A particle in a heptomino

· · · A
B C D E
F G · ·

A to G are unit squares. Bound the lowest eigenvalue λ of the continuum −∇² in the lettered region, with ψ = 0 on its walls. How much does λ rise when one square is removed?

Bounds, including those on each rise, are rounded outwards (lower ones down, upper ones up). Gaps and rises come from the printed bounds.

Enlarging the region lowers λ, so the enclosing 4×3 box gives λ ≥ π²(1/16 + 1/9) ≥ 1.713. Rounding it into a disc of the same area 7 also lowers it (Faber–Krahn), so λ ≥ 2.4048²π/7 ≥ 2.595. Along a wall-to-wall chord of length ℓ, the kinetic energy is at least π²/ℓ² per unit probability. Summed over the axis-parallel chords through a point, 1/ℓ² is 1/16 + 1/4 = 5/16 in B, C and E; 1/4 + 1/4 = 1/2 in F and G; 1/16 + 1 = 17/16 in D; 1/4 + 1 = 5/4 in A. So λ ≥ 5π²/16 ≥ 3.084.

The inscribed 2×2 rectangle BCFG gives λ ≤ π²/2 ≤ 4.935. A better trial state mixes the normalized ground states of two rectangles, each extended by zero: u₁ on BCFG (2×2, level 4.935) and u₂ on BCDE (4×1, level 10.49). Where they overlap, (∫uᵢuⱼ, ∫∇uᵢ·∇uⱼ) is (0.360, 1.12) for u₁u₂. These are rounded to the safe side, and ψ = 10u₁ + u₂ has ∫ψ² ≥ 108.2 and ∫|∇ψ|² ≤ 526.39, so λ ≤ 4.865.

Hersch's method gives each shared edge its own number p, and adds p∫ψ² over that edge to the energy on one side and −p∫ψ² on the other, which changes nothing in total. Each square then separates into intervals with these Robin coefficients at their ends (∞ at walls), and λ is at least the lowest square's level. The table gives each interval's two coefficients and its ground state, with rounded constants and coordinates measured within the square, and adds up the exact levels, each rounded down.

square | x ends: ground state | y ends: ground state | level ≥
A | (∞, ∞): sin(πx) | (−2.34, ∞): sinh(2.29(1−y)) | 9.86 − 5.26 = 4.60
B | (∞, −0.16): sin(1.46x) | (−0.02, ∞): sin(1.56(1−y)) | 2.13 + 2.42 = 4.55
C | (0.16, 2.29): sin(1.21(1−x) + 0.49) | (0.34, ∞): sin(1.76(1−y)) | 1.47 + 3.10 = 4.57
D | (−2.29, 1.3): cosh(2.30(1−x) + 0.64) | (∞, ∞): sin(πy) | −5.31 + 9.86 = 4.55
E | (−1.3, ∞): sinh(0.978(1−x)) | (∞, 2.34): sin(2.35y) | −0.96 + 5.53 = 4.57
F | (∞, −0.19): sin(1.44x) | (∞, 0.02): sin(1.58y) | 2.07 + 2.50 = 4.57
G | (0.19, ∞): sin(1.68(1−x)) | (∞, −0.34): sin(1.32y) | 2.83 + 1.73 = 4.56

Hence λ ≥ 4.55, set by B and D. Subdividing tightens this. Each row below uses the optimal p on its grid for the lower bound, and Rayleigh–Ritz with piecewise biquadratic functions for the upper one. Graded parts grow as 1:3:5:… from both ends.

parts per side | numbers p | functions | lower | upper | gap/upper | time
1 | 7 | 15 | 4.57 | 4.77 | 4.2% | 4 ms
2 equal | 42 | 85 | 4.622 | 4.714 | 2.0% | 8 ms
4 equal | 196 | 393 | 4.661 | 4.704 | 0.91% | 20 ms
8 equal | 840 | 1681 | 4.682 | 4.701 | 0.40% | 60 ms
8 graded | 840 | 1681 | 4.6901 | 4.6993 | 0.20% | 60 ms
16 graded | 3472 | 6945 | 4.6962 | 4.6989 | 0.057% | 0.5 s

The certificate's 4.55 closes 91% of the gap between the chords' 3.084 and the upper bound 4.6989.

Removing a square can only raise λ. The same method encloses the new level, here for five of the squares, favouring the well-occupied ones, beside the (uncertified) probability that each held before. Rises are measured from [4.6962, 4.6989].

removed | probability | lower | upper | rise
B | 23% | 8.481 | 8.523 | 80% to 82%
C, which cuts off ADE | 30% | 9.611 | 9.641 | 104% to 106%
E, which cuts off A | <0.1% | 4.697 | 4.702 | at most 0.13%
F | 22% | 8.028 | 8.062 | 70% to 72%
G | 24% | 9.179 | 9.204 | 95% to 96%